Ground-state bootstrap of a soft mode with two components

On the whole of ℝ², with ħ = 1, H = ½(p_x² + p_y²) + V and
  V = −2(x² + y²) − (x² + y²)² − 2x²y² + 0.5(x² + y²)³ + (x + y).
Bound the ground energy E₀ on both sides.

Bounds, including derived ones, are rounded outwards (lower ones down, upper ones up). Widths and growth factors come from the printed numbers, and keep two significant digits.

Expanded, V = 0.5x⁶ + 1.5x⁴y² + 1.5x²y⁴ + 0.5y⁶ − x⁴ − 4x²y² − y⁴ − 2x² − 2y² + x + y. The ground state is invariant under (x, y) → (y, x). The partial derivatives of V are
  V_x = 3x⁵ + 6x³y² + 3xy⁴ − 4x³ − 8xy² − 4x + 1
  V_y = 3x⁴y + 6x²y³ + 3y⁵ − 8x²y − 4y³ − 4y + 1
Stationarity, ⟨[H, O]⟩ = 0, gives
  O = xp_x: ⟨p_x²⟩ = 3⟨x⁶⟩ + 6⟨x⁴y²⟩ + 3⟨x²y⁴⟩ − 4⟨x⁴⟩ − 8⟨x²y²⟩ − 4⟨x²⟩ + ⟨x⟩
  O = p_x: 3⟨x⁵⟩ + 6⟨x³y²⟩ + 3⟨xy⁴⟩ − 4⟨x³⟩ − 8⟨xy²⟩ − 4⟨x⟩ + 1 = 0
So E₀ = ⟨ε⟩, with ε = 2x⁶ + 6x⁴y² + 6x²y⁴ + 2y⁶ − 3x⁴ − 12x²y² − 3y⁴ − 4x² − 4y² + 1.5x + 1.5y.

Every state has ⟨O†O⟩ ≥ 0, and the ground state also has ⟨O†[H, O]⟩ ≥ 0, as O cannot lower its energy. For O = ∂_x + W, with a polynomial W, these are ⟨P⟩ ≥ 0 and ⟨N⟩ ≥ 0, where
  P = xV_x + W² − W_x, N = ½V_xx − 2WV_x + 0.5|∇W|², and likewise in the other variables.

From below:
  O = ∂_x + 1.2 − 1.5x + 0.2y − 0.8x² + 0.1xy + 0.8x³ + 0.1x²y + 0.8xy² − 0.1y³: P₁ = 3.64x⁶ + 0.16x⁵y + 7.29x⁴y² + 3.62x²y⁴ − 0.16xy⁵ + 0.01y⁶ − 1.28x⁵ − 1.26x³y² + 0.32x²y³ − 0.02xy⁴ − 5.76x⁴ − 0.14x³y − 10.35x²y² + 0.62xy³ − 0.04y⁴ + 4.32x³ − 0.38x²y + 1.96xy² − 0.24y³ − 6.07x² − 0.56xy − 0.76y² − x + 0.38y + 2.94
  O = ∂_y + 1.2 + 0.2x − 1.5y + 0.1xy − 0.8y² − 0.1x³ + 0.8x²y + 0.1xy² + 0.8y³: P₂ = 0.01x⁶ − 0.16x⁵y + 3.62x⁴y² + 7.29x²y⁴ + 0.16xy⁵ + 3.64y⁶ − 0.02x⁴y + 0.32x³y² − 1.26x²y³ − 1.28y⁵ − 0.04x⁴ + 0.62x³y − 10.35x²y² − 0.14xy³ − 5.76y⁴ − 0.24x³ + 1.96x²y − 0.38xy² + 4.32y³ − 0.76x² − 0.56xy − 6.07y² + 0.38x − y + 2.94
  ε − 0.5P₁ − 0.5P₂ = 0.175x⁶ + 0.545x⁴y² + 0.545x²y⁴ + 0.175y⁶ + 0.64x⁵ + 0.01x⁴y + 0.47x³y² + 0.47x²y³ + 0.01xy⁴ + 0.64y⁵ − 0.1x⁴ − 0.24x³y − 1.65x²y² − 0.24xy³ − 0.1y⁴ − 2.04x³ − 0.79x²y − 0.79xy² − 2.04y³ − 0.585x² + 0.56xy − 0.585y² + 1.81x + 1.81y − 2.94
This is −4.66 plus a sum of squares, whose exact Gram matrix has size 10.
Hence E₀ ≥ −4.66.

From above:
  O = ∂_x + 2.4x − 0.1xy + 0.1y²: N₃ = 0.6x⁶y − 0.6x⁵y² + 1.2x⁴y³ − 1.2x³y⁴ + 0.6x²y⁵ − 0.6xy⁶ − 14.4x⁶ − 28.8x⁴y² − 14.4x²y⁴ − 0.8x⁴y + 0.8x³y² − 1.6x²y³ + 1.6xy⁴ + 26.7x⁴ + 47.4x²y² + 1.5y⁴ − 0.8x²y + 0.8xy² + 13.205x² + 0.18xy − 4.175y² − 4.8x − 0.24y + 0.88
  O = ∂_y + 2.4y + 0.1x² − 0.1xy: N₄ = −0.6x⁶y + 0.6x⁵y² − 1.2x⁴y³ + 1.2x³y⁴ − 0.6x²y⁵ + 0.6xy⁶ − 14.4x⁴y² − 28.8x²y⁴ − 14.4y⁶ + 1.6x⁴y − 1.6x³y² + 0.8x²y³ − 0.8xy⁴ + 1.5x⁴ + 47.4x²y² + 26.7y⁴ + 0.8x²y − 0.8xy² − 4.175x² + 0.18xy + 13.205y² − 0.24x − 4.8y + 0.88
  −ε − 0.15N₃ − 0.15N₄ + 0.03V_x + 0.03V_y = 0.16x⁶ + 0.48x⁴y² + 0.48x²y⁴ + 0.16y⁶ + 0.09x⁵ − 0.03x⁴y + 0.3x³y² + 0.3x²y³ − 0.03xy⁴ + 0.09y⁵ − 1.23x⁴ − 2.22x²y² − 1.23y⁴ − 0.12x³ − 0.24x²y − 0.24xy² − 0.12y³ + 2.6455x² − 0.054xy + 2.6455y² − 0.864x − 0.864y − 0.204
This is −0.7 plus a sum of squares, whose exact Gram matrix has size 10.
Hence E₀ ≤ 0.7.

Give weight 1 to x and y and weight 3 to each momentum. Both conditions, for all O up to a total weight, and stationarity, for products of two such O, form a semidefinite program in the moments. Its least and greatest ⟨H⟩ bound E₀, and its duals are checked exactly. The width between the bounds is relative to the zero-point energy, E₀ − min V ≈ 4.64.

constraints | free moments | lower | upper | width | seconds
⟨V⟩ with position moments only | 15 | −8.8334 | none | — | 0.02
weight 3, without ⟨O†[H, O]⟩ ≥ 0 | 14 | −4.56 | none | — | 0.02
weight 3 (12 operators) | 19 | −4.56 | 0.08 | 1.0 | 0.04
weight 4 (21 operators) | 34 | −4.213 | −1.03 | 0.69 | 0.1
weight 5 (33 operators) | 52 | −4.1941 | −2.04 | 0.46 | 0.3
weight 6 (51 operators) | 70 | −4.190268 | −4.133 | 0.012 | 0.9
weight 7 (75 operators) | 97 | −4.19019899 | −4.190129 | 1.5×10⁻⁵ | 3
weight 8 (105 operators) | 130 | −4.19019823 | −4.19019753 | 1.5×10⁻⁷ | 12

Trial states give E₀ ≤ −3.94 (Hartree product) and E₀ ≤ −4.19019820 (44 oscillator states a variable). The bootstrap's upper bound passes the first at weight 6.

With constraints left out at weight 7, each bound's distance from the opposite end of the best interval, [−4.19019823, −4.19019820], grows by the factor in brackets:

restriction | lower | upper
momenta appear in no product | −4.203 (×16000) | −0.90 (×48000)
no product of two momenta | −4.190210 (×15) | −3.74 (×6500)
no O above weight 3 mixes variables | −4.1976 (×9400) | −1.84 (×34000)
⟨O†O⟩ only without momenta | −4.190228 (×38) | −4.141 (×710)
⟨O†[H, O]⟩ ≥ 0 only to weight 6, stationarity kept | −4.1902010 (×3.5) | −4.18959 (×8.8)

The same constraints bound other means. The further columns are uncertified.

mean of | certified at weight 7 | a loose optimum at weight 3, without ⟨O†[H, O]⟩ ≥ 0 | Hartree product state
x | [−0.93445, −0.93441] | −0.60 | −0.92
x² | [1.05888, 1.05890] | 1.12 | 1.01
xy | [0.82009, 0.82013] | 0.21 | 0.85
x⁴ | [1.64478, 1.64480] | 1.50 | 1.47
p_x² | [1.92208, 1.92215] | 1.55 | 1.99

The covariance of x and y is in [−0.05311, −0.05299], so they are anticorrelated. The variance of x is at least 0.185, so the dipole sum rule makes its polarizability at least 4 × 0.185² ≥ 0.136. The harmonic approximation min V + ½Σω, with min V ≈ −8.833 and ω ≈ 3.37, 7.20, gives −3.548, which is provably too high.